Temple and Lehmann bounds for the Cornell potential for charmonium in the s wave

In the continuum in three dimensions, H = −0.625∇² + V(r), in GeV and GeV⁻¹, for two quarks of mass 1.6, with V(r) = −0.25/r + 0.15r. Bound the lowest level E with ℓ = 0, using N-term polynomials in r times r e^(−0.6r) or in r² times r e^(−0.125r²) as reduced radial functions. Errors are relative to the kinetic energy.

Bounds are rounded outwards (lower ones down, upper ones up), and Temple's parameter ρ is rounded down. Errors and the gap come from the printed numbers.

Temple's bound, E ≥ ⟨H⟩ − σ²/(ρ − ⟨H⟩) with σ² = ⟨H²⟩ − ⟨H⟩², follows from (H − E)(H − ρ) ≥ 0. It needs a ρ above ⟨H⟩ and no higher than the rest of this sector's spectrum. Interval arithmetic shows V ≥ 1.1982 − 0.00441/sinh²(0.21r) − 1.2751074 sech²(0.21r). That Pöschl–Teller potential, a constant plus 0.625[α²s(s − 1)/sinh²(αr) − α²b(b + 1) sech²(αr)] with α = 0.21, s = 0.8 and b = 6.32, adds 0.625[−α²(b − s − 2n)²] to that constant for n nodes. It therefore has its second level at 1.1982 + 0.625[−(0.21·3.52)²] ≈ 0.8567, so take ρ = 0.85. For reference, node counting gives 0.42456233 < E < 0.42456234, with a kinetic energy near 0.242. The tables give the N-term Ritz upper bound, that state's variance and Temple bound, and Lehmann's lower bound. Brackets give errors from the middle of the node count's interval.

For u = r e^(−0.6r), Hu/u = 0.5/r − 0.225 + 0.15r. ⟨1/r⟩ = 3/5 = 0.6 and ⟨r⟩ = 5/2 = 2.5, so ⟨H⟩ ≈ 0.450000. The square is 0.25/r² − 0.225/r + 0.200625 − 0.0675r + 0.0225r², so ⟨H²⟩ ≈ 0.18000 − 0.13500 + 0.20063 − 0.16875 + 0.18750 ≈ 0.26438 and σ² ≈ 0.06188. Temple subtracts 0.06188/0.4000 ≈ 0.1547.
With u normalized and ru added, the matrices of 1, H and H² are S ≈ [[1, 2.5], [2.5, 8.33333]], H ≈ [[0.45, 1.1875], [1.1875, 5.20833]] and G ≈ [[0.264375, 0.514062], [0.514062, 4.14062]]. From the unrounded entries, Ritz's equation is λ² − 1.45000λ + 0.448125 ≈ 0. Lehmann's bound, the best Temple bound in the span, is the root below ρ of det(G − ρH − λ(H − ρS)), here λ² − 4.59747λ + 1.64070 ≈ 0.
N | Ritz | its σ² | its Temple bound | Lehmann
1 | 0.450 (11%) | 0.0619 | 0.295 (54%) | 0.295 (54%)
2 | 0.447 (9.3%) | 0.0885 | 0.227 (82%) | 0.389 (15%)
3 | 0.4320 (3.1%) | 0.0175 | 0.390 (14%) | 0.4206 (1.6%)
4 | 0.42528 (0.30%) | 0.00175 | 0.4211 (1.4%) | 0.4232 (0.56%)
6 | 0.42479 (0.094%) | 0.00204 | 0.4199 (1.9%) | 0.42390 (0.27%)
8 | 0.42456827 (0.0025%) | 0.00002863 | 0.424500 (0.026%) | 0.424530 (0.013%)
At N = 8 (70 ms), the Ritz state's innermost 1% of probability carries 45% of σ², and its outermost 1% carries 40%. The node count's ρ = 0.893 would take Lehmann's bound to 0.4245589 (0.0014%).

For u = r e^(−0.125r²), Hu/u = −0.25/r + 0.46875 + 0.15r − 0.0390625r². ⟨1/r⟩ = 1/√π ≈ 0.5641896, ⟨r⟩ = 4/√π ≈ 2.256758 and ⟨r²⟩ = 6, so ⟨H⟩ ≈ 0.431841. The square is 0.0625/r² − 0.234375/r + 0.1447265625 + 0.16015625r − 0.01412109375r² − 0.01171875r³ + 0.00152587890625r⁴, so ⟨H²⟩ ≈ 0.031250 − 0.132232 + 0.144727 + 0.361434 − 0.084727 − 0.211571 + 0.091553 ≈ 0.200434 and σ² ≈ 0.013947. Temple subtracts 0.013947/0.41816 ≈ 0.03335.
Adding r²u gives S ≈ [[1, 6], [6, 60]], H ≈ [[0.431841, 2.61267], [2.61267, 38.2963]] and G ≈ [[0.200434, 1.20254], [1.20254, 29.0131]]. From the unrounded entries, Ritz's equation is λ² − 1.36895λ + 0.404662 ≈ 0. Lehmann's is λ² − 1.67927λ + 0.511212 ≈ 0.
N | Ritz | its σ² | its Temple bound | Lehmann
1 | 0.4319 (3.0%) | 0.0139 | 0.398 (11%) | 0.398 (11%)
2 | 0.4319 (3.0%) | 0.0140 | 0.398 (11%) | 0.399 (11%)
3 | 0.42681 (0.93%) | 0.00967 | 0.403 (8.9%) | 0.409 (6.4%)
4 | 0.4263 (0.72%) | 0.00892 | 0.405 (8.1%) | 0.409 (6.4%)
6 | 0.42538 (0.34%) | 0.00723 | 0.408 (6.8%) | 0.412 (5.2%)
8 | 0.42507 (0.21%) | 0.00627 | 0.410 (6.0%) | 0.413 (4.8%)
At N = 8 (50 ms), the Ritz state's innermost 1% of probability carries 81% of σ², and its outermost 1% carries 2%.

With ρ = 0.85, the tables give at best 0.424530 ≤ E ≤ 0.42456827, a gap of 0.016%.